Bounds from closed walks for the mass-imbalanced Hubbard model on a two-dimensional net with four-rings, hexagons and three sites per cell at n = 1

Spin-½ electrons move on an infinite two-dimensional lattice with sites A, B and C in each cell. Each cell's bonds, with the far end's cell offset in brackets, are of four types:
  α: A–B, A–B(1,1)
  β: A–C
  γ: A–A(1,0)
  δ: C–C(1,0)
Coordination numbers are 5 for A, 2 for B, and 3 for C.

  H = Σ_bonds [−t↑ T↑_ij − t↓ T↓_ij] + Σ_sites U d_i,

with T↑_ij = c†_i↑ c_j↑ + h.c., T↓_ij = c†_i↓ c_j↓ + h.c., n_i = n_i↑ + n_i↓ and d_i = n_i↑ n_i↓. Here t↑ = 1, t↓ = 0.5 and U = 8. There is n = 1 electron per site, with any magnetization, and e is the ground-state energy per site. What do closed walks prove about e and ⟨d⟩?

Bounds are rounded outwards (lower ones down, upper ones up). Gaps come from the printed bounds, as does the percentage after “at least”, which is rounded down.

The Langer–Mattis bound. The lattice is bipartite, so averaging over particle–hole conjugation makes every ⟨n_iσ⟩ = ½. Then b_iσ = (2n_i,−σ − 1)c_iσ has {b, b†} = 1 and ⟨{c, b†}⟩ = 0, so c and b obey Pauli's principle as two orbitals would. Since d = (c†b + b†c)/4 + n_σ/2, H is quadratic in them apart from U/4 per site, and a level ε of the spin-up hopping matrix gives the block [[ε, 4/3], [4/3, 0]] for spin up and 0.5 times that for spin down, with U shared in the ratio of the hoppings. Filling the negative levels gives
  e ≥ 2 − avg √(0.5625ε² + 4),
where avg is the mean over that matrix's spectrum. The Fermi sea of the mean hopping in a staggered magnetic field ±Δ has ⟨d_i⟩ = ¼ − m_i², m_i being its staggered shift of ⟨n_i↑⟩. With |U|m² ≥ 2Δm − Δ²/|U|,
  e ≤ 2 + Δ²/8 − avg √(0.5625ε² + Δ²).

At wave vector k the levels solve ε³ + (4 cos k₁)ε² − (1 − 2 cos 2k₁ + 2 cos(k₁ + k₂))ε − 4 cos k₁ − 2 cos k₂ − 2 cos(2k₁ + k₂) = 0. Let w count the walks of j steps to each site. Then Σw², averaged over the start, is M_2j = avg ε^2j.
  From A, by j:
    1: 1 on A(−1,0), B, C, A(1,0), B(1,1). Σw² = 5.
    2: 5 on A; 2 on C(−1,0), C(1,0); 1 on A(−2,0), A(−1,−1), B(−1,0), B(0,1), B(1,0), A(1,1), A(2,0), B(2,1). Σw² = 41.
    3: 10 on A(−1,0), A(1,0); 9 on C; 6 on B, B(1,1); 3 on C(−2,0), C(2,0); 2 on A(−2,−1), A(0,−1), A(0,1), A(2,1); 1 on A(−3,0), B(−2,0), B(−1,−1), C(−1,−1), B(−1,1), C(1,1), B(2,0), B(2,2), A(3,0), B(3,1). Σw² = 397.
    4: 41 on A; 22 on C(−1,0), C(1,0); 16 on A(−2,0), A(2,0); 12 on 6 sites; 4 on C(−3,0), C(3,0); 3 on 8 sites; 2 on 4 sites; 1 on 8 sites. Σw² = 4153.
  From B, by j:
    1: 1 on A(−1,−1), A. Σw² = 2.
    2: 2 on B; 1 on A(−2,−1), B(−1,−1), C(−1,−1), A(−1,0), A(0,−1), C, A(1,0), B(1,1). Σw² = 12.
    3: 6 on A(−1,−1), A; 2 on C(−2,−1), B(−1,0), C(−1,0), C(0,−1), B(1,0), C(1,0); 1 on A(−3,−1), A(−2,−2), B(−2,−1), A(−2,0), B(0,−1), B(0,1), A(1,−1), A(1,1), A(2,0), B(2,1). Σw² = 106.
    4: 12 on 5 sites including the start; 10 on C(−1,−1), C; 7 on B(−1,−1), B(1,1); 3 on 4 sites; 2 on 6 sites; 1 on 12 sites. Σw² = 1090.
    5: 53 on A(−1,−1), A; 25 on 4 sites; 24 on B(−1,0), B(1,0); 19 on 4 sites; 14 on 4 sites; 13 on A(−2,−2), A(1,1); 4 on 4 sites; 3 on 8 sites; 2 on 6 sites; 1 on 10 sites. Σw² = 12006.
  From C, by j:
    1: 1 on C(−1,0), A, C(1,0). Σw² = 3.
    2: 3 on C; 2 on A(−1,0), A(1,0); 1 on C(−2,0), B, B(1,1), C(2,0). Σw² = 21.
    3: 9 on A; 6 on C(−1,0), C(1,0); 3 on A(−2,0), A(2,0); 2 on B(−1,0), B(0,1), B(1,0), B(2,1); 1 on C(−3,0), A(−1,−1), A(1,1), C(3,0). Σw² = 191.
    4: 22 on A(−1,0), A(1,0); 21 on C; 10 on 4 sites; 4 on A(−3,0), A(3,0); 3 on 8 sites; 1 on 6 sites. Σw² = 1919.
    5: 85 on A; 53 on C(−1,0), C(1,0); 42 on A(−2,0), A(2,0); 25 on 4 sites; 18 on A(−1,−1), A(1,1); 15 on C(−3,0), C(3,0); 6 on 4 sites; 5 on A(−4,0), A(4,0); 4 on 8 sites; 3 on 4 sites; 1 on 4 sites. Σw² = 20331.
Carried on to j = 6, this gives M_2 = (5 + 2 + 3)/3 = 10/3, M_4 = (41 + 12 + 21)/3 = 74/3, M_6 = (397 + 106 + 191)/3 = 694/3, M_8 = (4153 + 1090 + 1919)/3 = 7162/3, M_10 = 25950 and M_12 = 876062/3.

In x = ε², the square root has negative even derivatives and positive odd ones. So Gauss's quadrature overestimates its mean, and Radau's, with an extra node at x = 0, underestimates it.
  One Gauss node, at M_2: e ≥ 2 − √(0.5625 × 10/3 + 4) ≥ −0.4239.
  One Radau node, at M_4/M_2 = 7.4 with weight M_2²/M_4 = 50/111, and Δ = 3.8: 2 + 1.805 − (61/111) × 3.8 − (50/111)√(0.5625 × 7.4 + 14.44) gives e ≤ −0.2261.
More nodes are zeros of the orthogonal polynomials P_(j+1) = εP_j − a_j P_(j−1), with a_j = 10/3, 61/15, 3.6, 520/183, 74935/19032, ≈3.6144. Numbers marked ≈ are rounded from exact fractions, which the later steps use. An equation with ≈ has rounded coefficients, and the nodes solve the exact one. Each sum is of weight × square root, and its bound is certified from unrounded values.
  Gauss, to M_6: x² − 11x + 12 = 0 at 1.22800 and 9.77200; 0.75359 × 2.16581 + 0.24641 × 3.08168 ≈ 2.39149, so e ≥ −0.3915.
  Radau, to M_8, Δ = 3.8: 183x² − 2533x + 6044 = 0 at 3.06464 and 10.77689; 0.34988 × 3.80000 + 0.47625 × 4.02043 + 0.17387 × 4.52791 ≈ 4.03154, so e ≤ −0.2265.
  Gauss, to M_10: 6344x³ − 112789x² + 484287x − 299740 = 0 at 0.74171, 5.54118 and 11.49595; 0.61179 × 2.10172 + 0.26588 × 2.66775 + 0.12233 × 3.23519 ≈ 2.39087, so e ≥ −0.3909.
  Radau, to M_12, Δ = 3.8: x³ − 21.393x² + 126.37x − 166.62 ≈ 0 at 1.84532, 7.48579 and 12.06218; 0.25067 × 3.80000 + 0.47143 × 3.93421 + 0.19419 × 4.31865 + 0.08371 × 4.60706 ≈ 4.03155, so e ≤ −0.2265.
Walks of 16, 24 or 32 steps give −0.3909 ≤ e ≤ −0.2265, in <0.1 s. By Radau's rule the lower formula is at most −0.3908.

Anderson's bound instead spreads one cell of H − μN over equivalent terms of an operator h on the sites A00 C00 A10 B10 C10 C20, numbered from 1, and takes its lowest level over all particle numbers. Sites are named by position, so B10 is site B of cell (1,0). The best weights, at μ = 4, round to
  h = −T↓_34 − 0.5 T↓_35 − 0.5 T↓_13 − 0.25 T↓_25 − 0.25 T↓_56 − 2 T↑_34 − 0.04 T↑_12 − 0.96 T↑_35 − T↑_13 − 0.51 T↑_25 − 0.49 T↑_56 − 0.12 d_1 + 8.12 d_3 + 8 d_4 + 0.41 d_2 + 7.16 d_5 + 0.43 d_6 + 0.06 n_1 − 4.06 n_3 − 4 n_4 − 0.2 n_2 − 3.58 n_5 − 0.22 n_6.
With 0, 1, 2, … electrons the lowest levels are about 0.00, −6.30, −10.08, −13.01, −13.37, −13.540, −13.539, −13.540, −13.37, −13.01, −10.08, −6.30, 0.00. The proved minimum gives e ≥ [−13.5403 + 4 × 3]/3 ≥ −0.5135. A separate certificate, not shown, has less rounded coefficients, and its own minimum over all particle numbers gives −0.5131.
Below, U varies, and the best bounds' gap is relative to |upper bound|.
U | Langer–Mattis | cluster | upper bound | gap
2 | −0.7966 | −1.1303 | −0.6714 | 19%
4 | −0.6010 | −0.8378 | −0.4165 | 44%
8 | −0.3909 | −0.5131 | −0.2265 | 73%
16 | −0.2212 | −0.2736 | −0.1161 | 91%
32 | −0.1154 | −0.1388 | −0.0584 | 98%
The cluster is better in no row. At large U the two formulas tend to −3.75/|U| and −1.875/|U|.

At U = 8, a matrix-product state of bond dimension 120 on independent strips improves the upper bound to −0.2465, so at least 12% of the gap between the two 32-step bounds lies on the upper side. Thus −0.3909 ≤ e ≤ −0.2465. The lower bound comes from walks of 32 steps, by a separate certificate that is not shown. Since e is concave in U with slope ⟨d⟩, the chord to U = 32 gives ⟨d⟩ ≥ (−0.1154 + 0.2465)/24 ≥ 0.005, and that to U = 4 gives ⟨d⟩ ≤ (−0.2465 + 0.6010)/4 ≤ 0.089. Uncertified, the lower formula's slope is 0.036, and the best trial state has 0.027.